Raising a lower bound a few operators at a time: 6 electrons in 5 orbitals of the molecule [NH2][GeH3] with its N–Ge bond stretched to 2.80 Å

The molecule GeH₅N (SMILES [NH2][GeH3]), with its N–Ge bond stretched from 1.81 to 2.80 Å. Bond lengths in Å: Ge–H5 1.51. We keep 6 electrons in 5 atom-centred combinations of RHF/def2-SVP orbitals, and freeze the other 38. They are 1 = sp(N→Ge), 2 = sp(Ge→N), 3 = sp(Ge→H5), 4 = s(H5), 5 = sp(N).

Let a_p and b_p remove an up and a down electron from orbital p, and E_pq = a_p†a_q + b_p†b_q. Then H = Σ h_pq E_pq + ½ Σ (pq|rs) (E_pq E_rs − δ_qr E_ps) is defined by these rounded integrals, with h_pq = h_qp and (pq|rs) = (qp|rs) = (rs|pq). Any others are set to zero. That can drop small repulsion integrals. With that and the rounding, this H is only a model of the active space. Energies are in millihartree.
h11 = −2335, h22 = −1609, h33 = −1530, h44 = −1594, h55 = −2339, h12 = −96, h13 = 14, h15 = −151, h23 = −119, h24 = 3, h25 = −55, h34 = −304, h35 = 20, h45 = −3
(11|11) = 705, (11|22) = 270, (11|33) = 197, (11|44) = 159, (11|55) = 579, (22|22) = 388, (22|33) = 347, (22|44) = 265, (22|55) = 231, (33|33) = 452, (33|44) = 384, (33|55) = 172, (44|44) = 771, (44|55) = 139, (55|55) = 727
(12|12) = 9, (15|15) = 53, (23|23) = 39, (24|24) = 4, (25|25) = 3, (34|34) = 14
(11|12) = 2, (11|13) = −5, (11|15) = 33, (11|23) = 15, (11|24) = 6, (11|25) = 3, (11|34) = −5, (11|35) = −2, (11|45) = −4, (22|12) = 8, (22|13) = −3, (22|15) = 18, (22|23) = 21, (22|24) = 4, (22|25) = −2, (33|12) = −8, (33|15) = 11, (33|23) = 13, (33|24) = −5, (33|25) = −6, (33|34) = 25, (33|35) = 6, (44|12) = −8, (44|14) = −4, (44|15) = 6, (44|23) = 4, (44|24) = −16, (44|25) = −6, (44|34) = 22, (44|35) = 7, (44|45) = −5, (55|12) = −8, (55|13) = −6, (55|14) = 2, (55|15) = 19, (55|23) = 6, (55|24) = 7, (55|25) = 14, (55|34) = −6, (55|35) = −2, (55|45) = −6
(12|15) = 3, (12|23) = 4, (12|34) = −2, (12|35) = −2, (13|23) = −5, (15|25) = −2, (23|35) = −2, (24|34) = −3

E₀ is the lowest energy of this finite-basis H for 6 electrons with total spin 0. ⟨H⟩ is linear in the moments γ_pq = ⟨E_pq⟩ and Γ(pq|rs) = ⟨E_pq E_rs⟩ − δ_qr γ_ps, the spin-free one- and two-electron reduced density matrices (RDMs). As H is real, we can take the state to be real, with γ_pq = γ_qp and Γ(pq|rs) = Γ(rs|pq) = Γ(qp|sr). Minimizing ⟨H⟩ over all values of the moments that meet a chosen set of necessary conditions is a semidefinite program, and gives a lower bound (the variational 2-RDM method, or bootstrap).

Our operators are the excitations E_pq, the triplet excitations M_pq = √6 b_p†a_q, the singlet pairs S_pq = b_q a_p + b_p a_q, the triplet pairs T_pq = √6 a_q a_p, the hole pairs S† and T†, and c_p = √2 a_p and c†. The square roots only clear fractions. Averaging a state over all directions of its spin leaves γ and Γ unchanged, so we always do so, for trial states too. Then γ and Γ determine the averages of our operators' products. Normal ordering gives
⟨E_pq†E_rs⟩ = δ_pr γ_qs + Γ(qp|rs)
⟨M_pq†M_rs⟩ = 3δ_pr γ_qs − Γ(qp|rs) − 2Γ(qs|rp)
⟨S_pq†S_rs⟩ = Γ(pr|qs) + Γ(ps|qr)
⟨T_pq†T_rs⟩ = Γ(pr|qs) − Γ(ps|qr)
For holes, add 2δ_pq w_rs + 2δ_rs w_pq − δ_ps w_rq − δ_rq w_ps to each Γ(pq|rs), where w = δ − γ.

The N-representability conditions that we impose are:
- Sum rules, two for the number of electrons and one for the total spin: Σ γ_pp = 6, Σ_r Γ(pq|rr) = 5γ_pq and Σ_r Γ(pr|rq) = −γ_pq.
- Box bounds: 0 ≤ γ_pp ≤ 2, 0 ≤ Γ(pp|qq) ≤ 4, and any other γ is within ±1 and Γ within ±2.
- ⟨A†A⟩ ≥ 0 for each single operator A above.
- The square O†O has ⟨O†O⟩ ≥ 0 for every real combination O of the operators in a chosen basis, so that their moment matrix ⟨A†B⟩ is positive semidefinite. It has a block for each type of operator, and the constant 1 counts as type E. Complete blocks give the P (S, T), Q (S†, T†) and G (E, M) conditions.

This H is small enough to diagonalize, so we do that first. To make a trial state, we take the main kets of the exact lowest state, and optimize and round their amplitudes. This trial state, which we don't normalize, gives an upper bound. In its kets, pq creates the singlet pair a_p†b_q† + a_q†b_p†, and pp creates a_p†b_p†.
ψ = 100|12 34 55⟩ + 93|12 44 55⟩ + 88|11 34 55⟩ + 80|11 44 55⟩ + 74|12 33 55⟩ + 68|11 33 55⟩ + 38|22 34 55⟩ + 37|22 44 55⟩ + 27|22 33 55⟩ − 18|14 33 55⟩ + 16|13 44 55⟩ + 12|11 33 45⟩ − 11|11 25 34⟩ − 11|11 25 44⟩ − 11|11 35 44⟩ − 11|14 22 55⟩ + 8|11 24 55⟩ − 7|11 25 33⟩ + 6|12 33 45⟩ − 6|12 35 44⟩ − 6|13 22 55⟩ − 6|24 33 55⟩ − 5|11 22 34⟩ − 5|11 22 44⟩ + 5|11 23 55⟩ + 5|23 44 55⟩ − 4|11 22 33⟩ − 3|15 22 34⟩ − 2|15 22 33⟩ − 2|15 22 44⟩
Its energy is U ≈ −7882.031, and its correlation energy, counted from the determinant of its most occupied natural orbitals, is 44. The orbitals hold 1.22, 0.78, 0.92, 1.09 and 1.98 electrons, each rounded separately. By the gap we mean U minus the lower bound, and by a gain or loss a rise or fall of the lower bound. We also solve with complete blocks beforehand, and use that bound and E₀ to judge our progress and decide when to stop.

We start with the operators that come nearest to annihilating ψ, those whose ⟨A†A⟩ in ψ is under 0.5 times its average over all states with this number and spin:
Block E: E22, E51, E52, E53, E54
Block M: M12, M51, M52, M53, M54, M55
Block S: S22, S23, S33
Block S†: S11†, S15†, S25†, S35†, S45†, S55†
Block T: T12, T34
Block T†: all but T13†, T14†, T23† and T24†
Block c†: c5†
The bound is then −9479.

At each step we look for single operators or small groups that would rule out the current minimizer, and shortlist them, mainly by cheap estimates that use ψ. We try each candidate by solving again, and keep the one that raises the bound most per operator. Those that we show or work through are picked afterwards: the winner, and a sample that favours large gains and violations. Choices are made before rounding, and ties or very near ties are broken arbitrarily. Gains, losses and computed bounds follow from the rounded gaps, so a very small gain or loss shows as zero. Moments, matrix entries, weights and other diagnostics are each rounded from unrounded values, so they can disagree in the last digits, or show as zero when small. Numbers are computed in floating point unless they are called proved. Proved bounds are rounded outwards, and the windows between them come from the printed numbers, as do percentages. By the minimizer we mean the optimal moments, taken near their analytic centre if they aren't unique.

The dual solution is a certificate: it writes ⟨H⟩ as the bound plus nonnegative terms, such as weighted squares. A term's slack is its value in ψ, so the slacks add up to the gap and show where the bound, or ψ, falls short. In a tight certificate, an operator's square can therefore have a large weight only if the operator nearly annihilates ψ. A certificate's split into squares isn't unique, so squares that we quote in different places can come from different splits.

Step 1. The gap is 1597. We try 51 candidates, and show 8.
Slack in each block or other part of the certificate, leaving out any that rounds to zero: box bounds 1207, single operators 319, E 1, M 1, S 44, S† 23, T† 2.
(a) The minimizer has Γ(13|23) = 2 (0.00 in ψ; coefficient −10 in ⟨H⟩, counting every term with this moment), Γ(11|22) = 1.92, Γ(12|21) = −0.93 and Γ(33|33) = 0.06. For O = S33 − 0.9 S12,
⟨O†O⟩ = 2Γ(33|33) + 0.81[Γ(11|22) + Γ(12|21)] − 3.6Γ(13|23) = 0.12 + 0.80 − 7.20 = −6.28, against 1.8 in ψ.
Adding S12 would constrain Γ(12|22), Γ(13|23), Γ(12|23) and Γ(13|22), whose box-bound terms have slack 27 + 20 + 14 + 9 = 70. It gains 38.
(b) The minimizer has γ22 = 1.95 (0.78 in ψ) and Γ(12|23) = −2 (0.08 in ψ; coefficient 8 in ⟨H⟩). For A = T12† and B = T23†,
⟨A†A⟩ = 6 − 3γ11 − 3γ22 + Γ(11|22) − Γ(12|21) = 0.01
⟨A†B⟩ = 3γ13 + Γ(12|23) − Γ(13|22) = −3.97, ⟨B†B⟩ = 6 − 3γ22 − 3γ33 + Γ(22|33) − Γ(23|32) = 0
So O = A + B has ⟨O†O⟩ = −7.9, against 2.4 in ψ.
Adding T23† would constrain γ25, γ35, Γ(12|23), Γ(25|33) and 3 more, whose box-bound terms have slack 74 + 18 + 14 + 10 + 26 = 142. It gains 24.
(c) The minimizer has Γ(55|55) = 0.06 (1.97 in ψ) and Γ(35|55) = −1.00 (−0.08 in ψ; coefficient −4 in ⟨H⟩). For A = E55, B = E53 and C = E52,
⟨A†A⟩ = γ55 + Γ(55|55) = 1.09
⟨A†B⟩ = γ35 + Γ(35|55) = −2.00, ⟨B†B⟩ = γ33 + Γ(35|53) = 0.78
⟨A†C⟩ = γ25 + Γ(25|55) = 2.00, ⟨B†C⟩ = γ23 + Γ(25|53) = 0.11, ⟨C†C⟩ = γ22 + Γ(25|52) = 0.96
So O = A + 0.8B − 0.7C has ⟨O†O⟩ = −4.1, against 3.8 in ψ.
Adding E55 would constrain γ25, γ15, γ45 and γ35, whose box-bound terms have slack 74 + 74 + 19 + 18 = 185. It gains 217.
Gains from other candidates: M23 → 37; M25 → 70; M31 → 9; M33 → 60; c1† and c2† → 252.
We keep E55, which counts the electrons in sp(N).

In tables, O combines the new operators, and perhaps some already in the basis, so that its square has a negative average at the minimizer.

Step 2. The gap is 1380. We try 50 candidates, and show 10.
Terms with most slack, taking at most one from each block: the square of E55 − 0.73 E51 + 0.45 E53 − 0.42 E52 + … with weight 46 has 135; 124(1 − γ23) has 108; 44(2 − Γ(22|34)) has 55.
The off-diagonal moments that lower the minimizer's energy most, relative to ψ, are γ23 = 1 (0.13 in ψ; coefficient −238 in ⟨H⟩), Γ(33|34) = −2 (0.44 in ψ; coefficient 50 in ⟨H⟩), γ15 = 0.46 (0.08 in ψ; coefficient −302 in ⟨H⟩) and Γ(24|44) = 2 (0.00 in ψ; coefficient −32 in ⟨H⟩).
The minimizer has Γ(11|13) = 2 (0.03 in ψ; coefficient −10 in ⟨H⟩), γ11 = 1, γ13 = 0.00, γ33 = 1.01, Γ(11|11) = 0.00, Γ(11|33) = 1.79 and Γ(13|31) = −0.58. For O = S11† − 0.9 S13†,
⟨O†O⟩ = [4 − 4γ11 + 2Γ(11|11)] + 0.81[2 − γ11 − γ33 + Γ(11|33) + Γ(13|31)] − 1.8[2Γ(11|13) − 2γ13] = 0.00 + 0.97 − 7.20 = −6.23, against 0.58 in ψ.
Adding S13† would constrain Γ(11|35), Γ(11|13) and Γ(12|35), whose box-bound terms have slack 34 + 20 + 8 = 62. It gains 41.
Other candidates:
add | O | ⟨O†O⟩ | in ψ | gain
E12 | E12 − 0.9 E55 + 0.7 E22 | −4.9 | 0.44 | 143
E21 | E21 + 0.8 E51 − 0.6 E55 | −5.1 | 1.2 | 186
M14 | M14 + M54 | −6.6 | 1.1 | 10
M25 | M25 − 0.9 M52 | −8.3 | 3.5 | 12
M32 | M53 + 0.8 M32 | −7.8 | 0.86 | 12
M33 | M54 − 0.8 M33 | −7.9 | 0.95 | 47
M34 | M54 − 0.7 M34 | −5.5 | 0.61 | 6
S35 | S33 + 0.8 S35 | −4.0 | 1.1 | 12
c1†, c2† | c2† + 0.7 c1† | −0.67 | 0.42 | 94
We keep E21, which moves an electron from sp(N→Ge) to sp(Ge→N). To see why E21 and E55 go together, note that E21|11 34 55⟩ = 0.5 E55|12 34 55⟩. These kets have amplitudes 88 and 100 in ψ, so they cancel in E21 − 0.44 E55. Its square averages to 1.2 in ψ, against 1.9 for E21 alone. The new certificate has E21 in the square of E21 − 0.63 E55 + 0.16 E51 + 0.07 E22 + …, with weight 87, and its cross terms with E21 supply 12 of the coefficient 16 of Γ(12|22) in ⟨H⟩.

Step 3. The gap is 1194. We try 52 candidates, and show 13.
(a) The minimizer has Γ(11|35) = 2 (−0.12 in ψ; coefficient −4 in ⟨H⟩). For A = E11, B = E53 and C = E55,
⟨A†A⟩ = γ11 + Γ(11|11) = 1
⟨A†B⟩ = Γ(11|35) = 2, ⟨B†B⟩ = γ33 + Γ(35|53) = 0.56
⟨A†C⟩ = Γ(11|55) = 1.41, ⟨B†C⟩ = γ35 + Γ(35|55) = −0.92, ⟨C†C⟩ = γ55 + Γ(55|55) = 3.11
So O = A − B − 0.5C has ⟨O†O⟩ = −4.0, against 0.43 in ψ.
Adding E11 would constrain Γ(11|35), whose box-bound term has slack 34. It gains 100.
(b) The minimizer has Γ(34|53) = −2 (−0.12 in ψ; coefficient 0 in ⟨H⟩), Γ(33|45) = −1.78 (0.11 in ψ; coefficient 0 in ⟨H⟩), γ33 = 1.10, γ44 = 1, Γ(33|33) = 0.24, Γ(44|55) = 1.83 and Γ(45|54) = −0.82. For O = M54 − 0.8 M33,
⟨O†O⟩ = [3γ44 − 2Γ(44|55) − Γ(45|54)] + 0.64[3γ33 − 3Γ(33|33)] + 1.6[Γ(33|45) + 2Γ(34|53)] = 0.16 + 1.65 − 9.25 = −7.44, against 0.95 in ψ.
Adding M33 would constrain Γ(12|33), Γ(13|32) and Γ(34|53), whose box-bound terms have slack 25 + 24 + 15 = 64. It gains 46.
Gains from other candidates: E12, E33 and E43 → 208; E25 → 13; E31 → 21; E32 → 84; M25 → 12; M42 and M44 → 63; M44 → 11; S24 → 23; S44 → 48; S13† → 45; T23 → 12.
We keep E11, which counts the electrons in sp(N→Ge). Note that E11|12 34 55⟩ = 0.5 E55|12 34 55⟩. So this ket of ψ is annihilated by E11 − 0.5 E55. Its square averages to 0.34 in ψ, against 1.8 for E11 alone. The new certificate has E11 in the square of E55 + 0.79 E52 − 0.74 E21 − 0.72 E51 − 0.66 E11 + …, with weight 31, and its cross terms with E11 supply 29 of the coefficient 66 of Γ(11|15) in ⟨H⟩.

Step 4. The gap is 1094. We try 52 candidates.
As a check, we then solve for each operator not yet in block E, with these gains: the constant → 137; E12 → 62; E13 → 26; E14 → 7; E15 → 10; E23 → 56; E24 → 54; E25 → 15; E31 → 33; E32 → 93; E33 → 48; E34 → 108; E35 → 9; E41 → 4; E42 → 29; E43 → 121; E44 → 117; E45 → 0.
And for each not yet in block M: M11 → 0; M13 → 19; M14 → 10; M15 → 8; M21 → 14; M22 → 0; M23 → 11; M24 → 1; M25 → 12; M31 → 0; M32 → 15; M33 → 25; M34 → 3; M35 → 1; M41 → 0; M42 → 0; M43 → 18; M44 → 24; M45 → 0.
The best of these is also the best of our candidates. We keep the constant.

Step 5. The gap is 957. We try 52 candidates, and show 10.
Off the diagonal, the energy is lowered most by γ23 = 1 (0.13 in ψ; coefficient −238 in ⟨H⟩), Γ(33|34) = −2 (0.44 in ψ; coefficient 50 in ⟨H⟩), Γ(24|44) = 2 (0.00 in ψ; coefficient −32 in ⟨H⟩) and Γ(15|33) = −1.67 (0.07 in ψ; coefficient 22 in ⟨H⟩).
The minimizer has Γ(22|24) = −2 (0.03 in ψ; coefficient 8 in ⟨H⟩), Γ(22|22) = 0.13, Γ(22|44) = 1.65 and Γ(24|42) = −0.44. For O = S22 + 0.9 S24,
⟨O†O⟩ = 2Γ(22|22) + 0.81[Γ(22|44) + Γ(24|42)] + 3.6Γ(22|24) = 0.26 + 0.98 − 7.20 = −5.96, against 0.65 in ψ.
Adding S24 would constrain Γ(22|34) and Γ(22|24), whose box-bound terms have slack 55 + 36 = 91. It gains 48.
Other candidates:
add | O | ⟨O†O⟩ | in ψ | gain
E12 | E12 − E53 − 0.7 E11 | −5.1 | 0.34 | 134
E43 | E53 + 0.8 E43 | −1.9 | 0.77 | 117
M33 | M54 − 0.9 M33 | −8.5 | 1.2 | 33
M42, M44 | M42 + 0.8 M44 | −12 | 2.1 | 85
M44 | M54 + 0.8 M44 | −7.5 | 0.95 | 29
S24†, S44† | S44† − 0.9 S24† | −9.4 | 1.1 | 85
S34† | S35† + 0.9 S34† | −5.4 | 0.79 | 17
T23 | T23 + 0.9 T12 | −6.2 | 1.3 | 16
T13† | T25† − 0.7 T13† | −2.9 | 0.85 | 7
We keep E12, which moves an electron from sp(Ge→N) to sp(N→Ge). The operator E12 − 0.8 E11 takes an electron from the antibonding combination of sp(Ge→N) and sp(N→Ge), φ2 − 0.8φ1 (where φ_p is orbital p), which holds only 0.13 electrons. So its square averages to only 0.27 in ψ, against 1.4 for E12 alone. The new certificate has E12 in the square of E11 + 0.95 E55 − 0.63 E12 − 0.09 E21 − 2.28 + …, with weight 83, and its cross terms with E12 supply all of the coefficient 9 of Γ(12|12) in ⟨H⟩.

Step 6. The gap is 823. We try 52 candidates, and show 10.
Slack by part: box bounds 701, single operators 66, E 32, M 1, S 21, S† 1, T† 1.
Terms with most slack: 124(1 − γ23) has 108; 44(2 − Γ(22|34)) has 55; 22(2 + Γ(11|24)) has 44.
(a) The minimizer has Γ(23|53) = 2 (0.00 in ψ; coefficient −4 in ⟨H⟩) and Γ(23|55) = 1.99 (0.25 in ψ; coefficient 12 in ⟨H⟩). For A = E32, B = E53 and C = E55,
⟨A†A⟩ = γ22 + Γ(23|32) = 0.71
⟨A†B⟩ = Γ(23|53) = 2, ⟨B†B⟩ = γ33 + Γ(35|53) = 0.21
⟨A†C⟩ = Γ(23|55) = 1.99, ⟨B†C⟩ = γ35 + Γ(35|55) = −0.85, ⟨C†C⟩ = γ55 + Γ(55|55) = 3.65
So O = A − B − 0.5C has ⟨O†O⟩ = −5.0, against 1.0 in ψ.
Adding E32 would constrain γ23, Γ(12|32), Γ(12|23) and Γ(23|53), whose box-bound terms have slack 108 + 16 + 14 + 8 = 146. It gains 129.
(b) The minimizer has Γ(24|44) = 2 (0.00 in ψ; coefficient −32 in ⟨H⟩), γ24 = −0.98 (−0.01 in ψ; coefficient 6 in ⟨H⟩), γ22 = 0.83, γ44 = 1, Γ(22|44) = 1.58, Γ(24|42) = −0.67 and Γ(44|44) = 0. For O = M42 + 0.8 M44,
⟨O†O⟩ = [3γ22 − 2Γ(22|44) − Γ(24|42)] + 0.64[3γ44 − 3Γ(44|44)] + 1.6[3γ24 − 3Γ(24|44)] = 0.00 + 1.92 − 14.30 = −12.38, against 2.1 in ψ.
Adding M42 and M44 would constrain Γ(24|44), Γ(15|44), Γ(14|42), Γ(24|45) and 2 more, whose box-bound terms have slack 44 + 19 + 15 + 8 + 8 = 94. They gain 89, and separately they gain 1 and 31.
(c) The minimizer has Γ(44|45) = 1.90 (0.04 in ψ; coefficient −10 in ⟨H⟩), Γ(44|55) = 1.89 and Γ(45|54) = −0.88. For O = M54 + 0.8 M44,
⟨O†O⟩ = [3γ44 − 2Γ(44|55) − Γ(45|54)] + 0.64[3γ44 − 3Γ(44|44)] − 4.8Γ(44|45) = 0.10 + 1.92 − 9.12 = −7.10, against 0.95 in ψ.
Adding M44 would constrain Γ(15|44), Γ(14|42), Γ(24|45) and Γ(35|44), whose box-bound terms have slack 19 + 15 + 8 + 4 = 46. It gains 31.
Gains from other candidates: E15 → 7; E34 → 108; E43 → 122; M32 → 11; M33 → 31; S24 → 52; S24† and S44† → 81.
We keep E32, which moves an electron from sp(Ge→N) to sp(Ge→H5). The new certificate has E32 in the square of E32 + 0.95 E22 + 0.22 E11 − 1.98 + …, with weight 50, and its cross terms with E32 supply −199 of the coefficient −238 of γ23 in ⟨H⟩.

Step 7. The gap is 694. We try 52 candidates, and show 7.
Off the diagonal, the energy is lowered most by γ23 = 0.76 (0.13 in ψ; coefficient −238 in ⟨H⟩), Γ(33|34) = −2 (0.44 in ψ; coefficient 50 in ⟨H⟩) and Γ(24|44) = 2 (0.00 in ψ; coefficient −32 in ⟨H⟩).
The minimizer has Γ(33|35) = 1.24 (−0.04 in ψ; coefficient 12 in ⟨H⟩), Γ(23|35) = 1.74 (0.01 in ψ; coefficient −4 in ⟨H⟩), Γ(22|33) = 0.24, Γ(23|32) = 0.10, Γ(23|33) = −0.30, Γ(25|33) = 0.16, Γ(33|33) = 0.53, Γ(33|55) = 2.14 and Γ(35|53) = −0.95. For O = S35 − 0.8 S23 − 0.8 S33,
⟨O†O⟩ = [Γ(33|55) + Γ(35|53)] + 0.64[Γ(22|33) + Γ(23|32)] + 1.28Γ(33|33) − 1.6[Γ(23|35) + Γ(25|33)] − 3.2Γ(33|35) + 2.56Γ(23|33) = 1.19 + 0.22 + 0.68 − 3.04 − 3.97 − 0.77 = −5.69, against 1.9 in ψ.
Adding S35 gains 3.
Other candidates:
add | O | ⟨O†O⟩ | in ψ | gain
E43 | E53 + 0.7 E43 | −1.9 | 0.57 | 120
M42, M44 | M42 + 0.9 M44 | −13 | 2.4 | 87
M44 | M54 + 0.8 M44 | −7.6 | 0.95 | 31
S12 | S12 − S33 | −5.8 | 2.0 | 34
S24 | S22 + S24 | −7.0 | 0.74 | 56
S24†, S44† | S44† − 0.9 S24† | −10 | 1.1 | 82
We keep E43, which moves an electron from sp(Ge→H5) to s(H5). The new certificate has E43 in the square of E55 + 0.78 E11 − 0.45 E43 + 0.05 E21 − 3.07 + …, with weight 86, and its cross terms with E43 supply all of the coefficient −4 of Γ(12|43) in ⟨H⟩.

Step 8. The gap is 574. We try 50 candidates, and show 9.
add | O | ⟨O†O⟩ | in ψ | gain
E24 | E24 + 0.8 E22 − 0.6 E43 | −6.8 | 1.1 | 101
E42 | E42 − 0.7 E43 + 0.6 E22 | −5.9 | 0.73 | 95
M13 | M53 − 0.9 M13 | −6.2 | 1.1 | 19
M25 | M52 − 0.8 M25 | −7.2 | 2.2 | 12
M32 | M12 + 0.8 M32 | −5.9 | 1.1 | 14
S24 | S22 + S24 | −6.8 | 0.74 | 32
S34 | S33 + 0.8 S34 | −2.7 | 2.8 | 5
S44 | S23 − S44 | −7.8 | 1.4 | 48
S24†, S33†, S44† | S44† − 0.8 S24† + 0.6 S33† | −15 | 2.1 | 103
We keep E24, which moves an electron from s(H5) to sp(Ge→N).

Step 9. The gap is 473. We try 51 candidates, and show 13.
Slack by part: box bounds 276, single operators 78, E 91, S 26, S† 1, T† 1.
Terms with most slack: the square of E32 − 0.81 E55 + 0.7 E22 + 0.75 + … with weight 41 has 51; the square of S44† with weight 52 has 34.
(a) The minimizer has Γ(24|33) = −2 (−0.08 in ψ; coefficient −10 in ⟨H⟩), Γ(15|33) = −1.80 (0.07 in ψ; coefficient 22 in ⟨H⟩), γ11 = 1.25, γ33 = 1.03, γ44 = 1, Γ(15|24) = −0.01, Γ(15|51) = −1.16, Γ(24|42) = −0.83 and Γ(33|33) = 0.25. For O = E33 + 0.9 E24 + 0.8 E51,
⟨O†O⟩ = [γ33 + Γ(33|33)] + 0.81[γ44 + Γ(24|42)] + 0.64[γ11 + Γ(15|51)] + 1.8Γ(24|33) + 1.6Γ(15|33) + 1.44Γ(15|24) = 1.28 + 0.14 + 0.06 − 3.60 − 2.88 − 0.01 = −5.01, against 1.8 in ψ.
Adding E33 would constrain Γ(24|33), whose box-bound term has slack 17. It gains 111.
(b) The minimizer has Γ(14|22) = −1.64 (−0.06 in ψ; coefficient 0 in ⟨H⟩), γ22 = 0.84, Γ(11|22) = 0.87, Γ(12|21) = 0.37, Γ(12|24) = 1.04 and Γ(22|44) = 1.29. For O = M12 − 0.9 M42,
⟨O†O⟩ = [3γ22 − 2Γ(11|22) − Γ(12|21)] + 0.81[3γ22 − 2Γ(22|44) − Γ(24|42)] + 1.8[Γ(12|24) + 2Γ(14|22)] = 0.41 + 0.62 − 4.03 = −3.00, against 1.0 in ψ.
Adding M42 gains 4. The new minimizer satisfies this square mainly by moving Γ(14|22) from −1.64 to −0.68.
Gains from other candidates: E15 → 9; E23 → 21; E34 → 69; E42 → 35; E44 → 111; M14 → 9; M25 → 13; S12 → 34; S44 → 39; S13† → 16; S33† and S44† → 37.
We keep E33, which counts the electrons in sp(Ge→H5).

Step 10. The gap is 362. We try 52 candidates, and show 14.
(a) The minimizer has Γ(34|34) = −2 (0.39 in ψ; coefficient 14 in ⟨H⟩), γ33 = 0.84, γ44 = 1.01, γ55 = 1.92, Γ(34|43) = 0.71, Γ(34|55) = 2 and Γ(55|55) = 1.85. For O = E34 + E43 − 0.7 E55,
⟨O†O⟩ = [γ44 + Γ(34|43)] + [γ33 + Γ(34|43)] + 0.49[γ55 + Γ(55|55)] + 2Γ(34|34) − 2.8Γ(34|55) = 1.72 + 1.55 + 1.85 − 4.00 − 5.60 = −4.48, against 0.46 in ψ.
Adding E34 would constrain Γ(34|34), γ34 and Γ(34|55), whose box-bound terms have slack 34 + 15 + 5 = 54. It gains 132.
(b) The minimizer has Γ(33|33) = 0.00 and Γ(44|44) = 0.02. For O = S33 + S44,
⟨O†O⟩ = 2Γ(33|33) + 2Γ(44|44) + 4Γ(34|34) = 0.00 + 0.04 − 8.00 = −7.96, against 3.3 in ψ.
Adding S44 would constrain Γ(34|34) and Γ(24|24), whose box-bound terms have slack 34 + 8 = 42. It gains 36.
(c) The minimizer has Γ(25|25) = −2 (−0.03 in ψ; coefficient 3 in ⟨H⟩), γ22 = 0.94, Γ(22|55) = 1.78 and Γ(25|52) = −0.91. For O = M52 − 0.8 M25,
⟨O†O⟩ = [3γ22 − 2Γ(22|55) − Γ(25|52)] + 0.64[3γ55 − 2Γ(22|55) − Γ(25|52)] + 4.8Γ(25|25) = 0.17 + 1.99 − 9.60 = −7.44, against 2.2 in ψ.
Adding M25 would constrain Γ(15|25) and Γ(25|25), whose box-bound terms have slack 8 + 6 = 14. It gains 13.
Gains from other candidates: E13 → 64; E23 → 21; E31 → 49; E41 → 16; M34 and M43 → 29; S12 → 29; S24 → 11; S13† → 16; S34† → 2; S44† → 3; T23† → 2.
We keep E34, which moves an electron from s(H5) to sp(Ge→H5). The operator E34 − 1.1 E33 takes an electron from the antibonding combination of s(H5) and sp(Ge→H5), φ4 − 1.1φ3, which holds only 0.04 electrons. So its square averages to only 0.085 in ψ, against 1.6 for E34 alone. The new certificate has E34 in the square of E55 + 0.79 E33 − 0.51 E34 − 0.05 E43 − 3.47 + …, with weight 293, and its cross terms with E34 supply all of the coefficient 14 of Γ(34|34) in ⟨H⟩.

Step 11. The gap is 230.1. We try 52 candidates, and show 8.
Slack by part: box bounds 113, single operators 7, E 95, M 1, S 8, S† 1, T† 5.
Off the diagonal, the energy is lowered most by γ23 = 0.62 (0.13 in ψ; coefficient −238 in ⟨H⟩), Γ(13|23) = 2 (0.00 in ψ; coefficient −10 in ⟨H⟩), Γ(11|13) = 2 (0.03 in ψ; coefficient −10 in ⟨H⟩) and Γ(24|44) = 0.60 (0.00 in ψ; coefficient −32 in ⟨H⟩).
add | O | ⟨O†O⟩ | in ψ | gain
E13 | E13 + 0.7 E33 − 0.6 E11 | −4.9 | 0.63 | 61.9
E31 | E31 + 0.7 E34 − 0.6 E11 | −5.1 | 1.1 | 50.8
M13, M32 | M13 + M32 | −9.3 | 2.3 | 28.7
M14, M44 | M14 + 0.9 M44 | −8.2 | 3.0 | 30.2
M25 | M52 − 0.8 M25 | −7.3 | 2.2 | 13.1
M34 | M12 + 0.5 M34 | −0.29 | 0.69 | 0.0
M43 | M12 + 0.8 M43 | −0.77 | 1.0 | 0.0
S12 | S33 − 0.9 S12 | −5.5 | 1.8 | 29.8
We keep E13, which moves an electron from sp(Ge→H5) to sp(N→Ge).

Step 12. The gap is 168.2. We try 51 candidates, and show 14.
Slack by part: box bounds 52, E 101, M 1, S 9, T† 5.
(a) The minimizer has Γ(14|42) = −2 (−0.46 in ψ; coefficient 0 in ⟨H⟩), γ44 = 1.12, Γ(14|41) = −0.40 and Γ(24|42) = −0.78. For O = E24 + 0.9 E14,
⟨O†O⟩ = [γ44 + Γ(24|42)] + 0.81[γ44 + Γ(14|41)] + 1.8Γ(14|42) = 0.34 + 0.58 − 3.60 = −2.68, against 0.20 in ψ.
Adding E14 gains 38.7.
(b) The minimizer has Γ(11|23) = 0.89 (0.14 in ψ; coefficient 30 in ⟨H⟩), Γ(12|31) = −0.26 (−0.02 in ψ; coefficient 0 in ⟨H⟩), Γ(11|22) = 0.77, Γ(11|33) = 1.08, Γ(12|21) = 0.69 and Γ(13|31) = −0.79. For O = T12 − 0.5 T13,
⟨O†O⟩ = [Γ(11|22) − Γ(12|21)] + 0.25[Γ(11|33) − Γ(13|31)] − [Γ(11|23) − Γ(12|31)] = 0.08 + 0.47 − 1.15 = −0.60, against 0.30 in ψ.
Adding T13 gains 5.0.
(c) The minimizer has Γ(15|25) = 2 (0.03 in ψ; coefficient −4 in ⟨H⟩), γ11 = 1.21, γ22 = 0.81, γ55 = 1.97 and Γ(55|55) = 1.95. For O = S55† − 0.8 S12†,
⟨O†O⟩ = [4 − 4γ55 + 2Γ(55|55)] + 0.64[2 − γ11 − γ22 + Γ(11|22) + Γ(12|21)] − 3.2Γ(15|25) = 0.02 + 0.92 − 6.40 = −5.46, against 0.75 in ψ.
Adding S12† gains 16.6.
Gains from other candidates: E23 → 38.6; E31 → 24.8; E42 → 25.7; M11 → 2.2; M15 → 7.8; M25 → 13.2; M44 → 13.0; S13 → 17.2; T14 → 8.7; T23 → 5.2; T23† → 12.2.
We keep E14, which moves an electron from s(H5) to sp(N→Ge). The operator E14 + 0.8 E24 puts an electron into the bonding combination of sp(N→Ge) and sp(Ge→N), φ1 + 0.8φ2, which already holds 1.87 electrons. So its square averages to only 0.13 in ψ, against 0.44 for E14 alone. The new certificate has E14 in the square of E14 − 0.94 E12 + 0.81 E24 − 0.93 + …, with weight 6.2.

If a square averages to −v at the minimizer, forcing it up to zero should raise the bound by about kv²/2, where k is its stiffness. A new operator often gains more than that, since it allows other squares too. One extra solve gives the stiffness of every square: 1/k = gᵀ(∇²Φ)⁻¹g, where g is the gradient of that average with respect to the independent moments, and Φ = −μ Σ log det is the interior-point solver's barrier, summed over the blocks and scalar inequalities, at the central path's point with μ = gap/200. These estimates can be a poor guide, so we leave them out at steps where box bounds account for much of the gap.

Step 13. The gap is 129.5. We try 50 candidates, and show 14.
(a) The minimizer has Γ(23|42) = −0.02 (−0.38 in ψ; coefficient 0 in ⟨H⟩) and γ23 = 0.63 (0.13 in ψ; coefficient −238 in ⟨H⟩). For A = E23, B = E24 and C = E22,
⟨A†A⟩ = γ33 + Γ(23|32) = 0.69
⟨A†B⟩ = γ34 + Γ(23|42) = 0.95, ⟨B†B⟩ = γ44 + Γ(24|42) = 0.31
⟨A†C⟩ = γ23 + Γ(22|23) = 0.83, ⟨B†C⟩ = γ24 + Γ(22|24) = −0.19, ⟨C†C⟩ = γ22 + Γ(22|22) = 1.08
So O = A − B − 0.6C has ⟨O†O⟩ = −1.7, against 0.20 in ψ.
Adding E23 would give the enlarged matrix the lowest eigenvalue −1.2, whose eigenvector's square has stiffness 11, which suggests a gain of 7.9. It gains 42.7.
(b) The minimizer has Γ(15|25) = 2 (0.03 in ψ; coefficient −4 in ⟨H⟩), γ11 = 1.21, γ22 = 0.81, γ55 = 1.97, Γ(11|22) = 0.77, Γ(12|21) = 0.70 and Γ(55|55) = 1.95. For O = S55† − 0.8 S12†,
⟨O†O⟩ = [4 − 4γ55 + 2Γ(55|55)] + 0.64[2 − γ11 − γ22 + Γ(11|22) + Γ(12|21)] − 3.2Γ(15|25) = 0.02 + 0.93 − 6.40 = −5.45, against 0.75 in ψ.
Adding S12† would give eigenvalue −3.4 and stiffness 7.0, so we expect 40. It gains 16.7.
(c) The minimizer has Γ(15|51) = −1.19 and Γ(25|52) = −0.77. For O = E52 − 0.8 E15,
⟨O†O⟩ = [γ22 + Γ(25|52)] + 0.64[γ55 + Γ(15|51)] − 1.6Γ(15|25) = 0.04 + 0.50 − 3.20 = −2.66, against 0.46 in ψ.
Adding E15 would give eigenvalue −1.6 and stiffness 26, so we expect 33. It gains 8.3.
Gains from other candidates: E25 → 13.9; M15 → 7.8; M21 → 0.4; M25 → 13.3; S12, S44 and S55 → 17.6; S13 → 0.4; S34 → 3.0; S44 → 7.4; S14† → 0.6; S23† → 1.4; T24 → 4.5.
We keep E23, which moves an electron from sp(Ge→H5) to sp(Ge→N). The operator E23 − 0.9 E24 takes an electron from the antibonding combination of sp(Ge→H5) and s(H5), φ3 − 0.9φ4, which holds only 0.04 electrons. So its square averages to only 0.055 in ψ, against 0.57 for E23 alone. The new certificate has E23 in the square of E23 − 0.81 E24 + 0.56 E33 + 0.67 + …, with weight 38.

Step 14. The gap is 86.8. We try 48 candidates, and show 6.
Off the diagonal, the energy is lowered most by γ23 = 0.31 (0.13 in ψ; coefficient −238 in ⟨H⟩), Γ(24|24) = −2 (0.00 in ψ; coefficient 4 in ⟨H⟩) and Γ(15|25) = 2 (0.03 in ψ; coefficient −4 in ⟨H⟩).
add | O | ⟨O†O⟩ | in ψ | gain
E25 | E52 + 0.7 E25 | −2.2 | 0.58 | 13.8
E42 | E42 + 0.9 E24 | −2.9 | 0.89 | 21.1
M15 | M52 + 0.8 M15 | −8.1 | 1.3 | 7.6
M25 | M52 − 0.7 M25 | −6.6 | 1.7 | 13.3
S12† | S55† − 0.8 S12† | −5.4 | 0.75 | 21.9
T14 | T12 − 0.3 T14 | −0.23 | 0.14 | 3.0
We keep S12†, which puts a singlet pair into sp(N→Ge) and sp(Ge→N). Note that S11†|22 34 55⟩ = −S12†|12 34 55⟩. These kets have amplitudes 38 and 100 in ψ, so they cancel in S11† + 0.38 S12†. Its square averages to 0.0019 in ψ, against 0.20 for S11† alone. The new certificate has S12† in the square of S11† + 0.4 S12† + 0.35 S15† − 0.15 S25† + …, with weight 97, and its cross terms with S12† supply −153 of the coefficient −192 of γ12 in ⟨H⟩.

Steps 15 to 22, showing only what we keep:
step | gap | add | O | ⟨O†O⟩ | in ψ | gain
15 | 64.9 | E42 | E42 + 0.9 E24 | −2.9 | 0.89 | 23.5
16 | 41.4 | S22† | S55† + 0.9 S22† | −6.4 | 0.78 | 11.2
17 | 30.2 | S34, S44 | S34 − 0.9 S33 − 0.9 S44 | −0.70 | 0.31 | 13.0
18 | 17.22 | E35 | E33 + 0.9 E22 − 0.8 E55 + 0.65 E12 − 0.65 E34 + 0.3 E35 | −0.036 | 0.12 | 2.47
19 | 14.75 | E25 | E23 − 0.9 E24 − 0.2 E22 + 0.2 E25 | −0.035 | 0.035 | 1.43
20 | 13.32 | M22 | M12 + 0.4 M22 | −0.12 | 0.021 | 1.46
21 | 11.86 | E15 | E13 + 0.7 E15 + 0.6 E24 + 0.6 E25 | −0.12 | 0.23 | 1.08
22 | 10.78 | T24† | T15† − 0.9 T34† − 0.2 T24† | −0.072 | 0.014 | 0.58

Step 23. The gap is 10.20. We try 47 candidates, and show 7.
Slack by part: E 8.6, M 0.2, S 1.1, S† 0.2, T† 0.1.
Off the diagonal, the energy is lowered most by γ23 = 0.141 (0.126 in ψ; coefficient −238 in ⟨H⟩), Γ(23|23) = −0.05 (0.01 in ψ; coefficient 39 in ⟨H⟩), Γ(23|32) = −0.378 (−0.349 in ψ; coefficient 39 in ⟨H⟩) and γ25 = −0.028 (−0.038 in ψ; coefficient −110 in ⟨H⟩).
Gains from some candidates: M31 and M41 → 0.22; M32 → 0.06; S12 → 0.36; S24 → 0.18; S23† and S24† → 0.26; S44† → 0.00; T13† → 0.19.
A larger group can help where its members can't. So when progress is slow, we may also add many of a block's operators at once, and repeatedly drop those that the certificate needs least. Of the groups along the way that are small enough for one step (never over 14) and keep over 15% of the gain that the pruning starts with, we take the one that gains most per operator. Blocks that are hardly violated or lack fewer than four operators are left out. A dash means that the operators added gain too little to be worth pruning, or that pruning left no such group.
block | lowest eigenvalue if complete | missing operators | gain from all | group left by pruning | its gain | per operator
E | −0.24 | 4 | 0.67 | – | – | –
M | −0.79 | 18 | 6.03 | M23, M32, M34, M43, M44 | 2.96 | 0.59
S | −0.16 | 10 | 2.13 | S12, S24 | 0.92 | 0.46
S† | −0.43 | 7 | 5.88 | S34†, S44† | 3.91 | 1.96
T | −0.022 | 8 | 0.04 | – | – | –
We keep S34† and S44†.

Steps 24 to 26, showing only what we keep:
step | gap | add | O | ⟨O†O⟩ | in ψ | gain
24 | 6.29 | T13† | T12† + 0.5 T13† − 0.3 T24† | −0.041 | 0.033 | 0.64
25 | 5.65 | S33† | S55† − 0.9 S33† − 0.8 S34† | −0.075 | 0.014 | 0.66
26 | 4.99 | S23†, S24† | S23† + S24† + 0.9 S11† | −0.52 | 0.13 | 1.03

With 29 operators added, the bound is −7885.99 and the gap is 3.96. We stop here to keep the program small.

To judge what completing one block would gain, we can add up kv²/2 over the negative eigenvectors that it would have at the last minimizer:
block | lowest eigenvalue | Σ kv²/2 | gain
E | −0.035 | 0.24 | 0.65
M | −0.12 | 0.36 | 1.91
S | −0.061 | 0.15 | 0.57
S† | −0.043 | 0.09 | 0.32
T | −0.0087 | 0.01 | 0.03
T† | −0.026 | 0.10 | 0.24
Completing every block, which gives all of P, Q and G, would leave a gap of 1.226. Adding the T1 and T2 conditions as well, ⟨O†O + OO†⟩ ≥ 0 for every cubic O, would leave 0.516.

To see which of the first 18 choices still matter, we take each out of the final basis in turn:
operators | gain when added | loss if removed now
E55 | 217 | 1.57
E21 | 186 | 2.61
E11 | 100 | 34.2
1 | 137 | 2.81
E12 | 134 | 22.58
E32 | 129 | 1.54
E43 | 120 | 3.21
E24 | 101 | 18.48
E33 | 111 | 9.07
E34 | 132 | 2.73
E13 | 61.9 | 21.12
E14 | 38.7 | 25.12
E23 | 42.7 | 17.86
S12† | 21.9 | 10.58
E42 | 23.5 | 1.75
S22† | 11.2 | 6.05
S34, S44 | 13.0 | 2.37
E35 | 2.47 | 0.22

Call an orbital full if it holds over 1.5 electrons in ψ, empty if under 0.5, and otherwise half-full. This is what the bound loses when a whole class of operators is taken out of the basis, leaving aside the constant and any linear operators:
block | takes electrons from | puts them into | operators | loss
E | half-full | half-full | 13 | 307
E | full | half-full | 3 | 1.71
E | half-full | full | 4 | 22.82
E | full | full | 1 | 1.57
M | half-full | half-full | 2 | 0.38
M | half-full | full | 4 | 0.21
M | full | full | 1 | 0.02
S | half-full, half-full | – | 5 | 2.37
S† | – | half-full, half-full | 8 | 22.50
S† | – | full, half-full | 4 | 1.15
S† | – | full, full | 1 | 4.46
T | half-full, half-full | – | 2 | 0.00
T† | – | half-full, half-full | 4 | 3.50
T† | – | full, half-full | 4 | 1.37

The sum-of-squares certificate for the conditions that we chose, rounded to rational numbers and verified in exact arithmetic, proves E₀ ≥ −7886.00. These are some of its main squares:
weight | operator | slack
350 | E11 + 0.79 E55 + 0.64 E33 − 3.73 + … | 0.21
183 | E33 + 0.76 E22 + 0.45 E43 − 2.23 + … | 0.17
61 | S34† + 0.85 S44† + 0.45 S33† + 0.09 S45† + … | 0.49
49 | S11† + 0.63 S12† + 0.28 S25† + 0.25 S22† + … | 0.06
42 | S34 − 0.68 S44 − 0.53 S33 − 0.1 S22 + … | 0.17
40 | E23 − 0.82 E24 + 0.3 E32 + 0.26 E42 + … | 1.17

With the trial state, we have proved −7886.00 ≤ E₀ ≤ −7882.03, a window of 3.97, or 9.0% of ψ's correlation energy. Our earlier diagonalization gave E₀ ≈ −7882.55, so the lower bound is off by 3.45 and the upper by 0.52.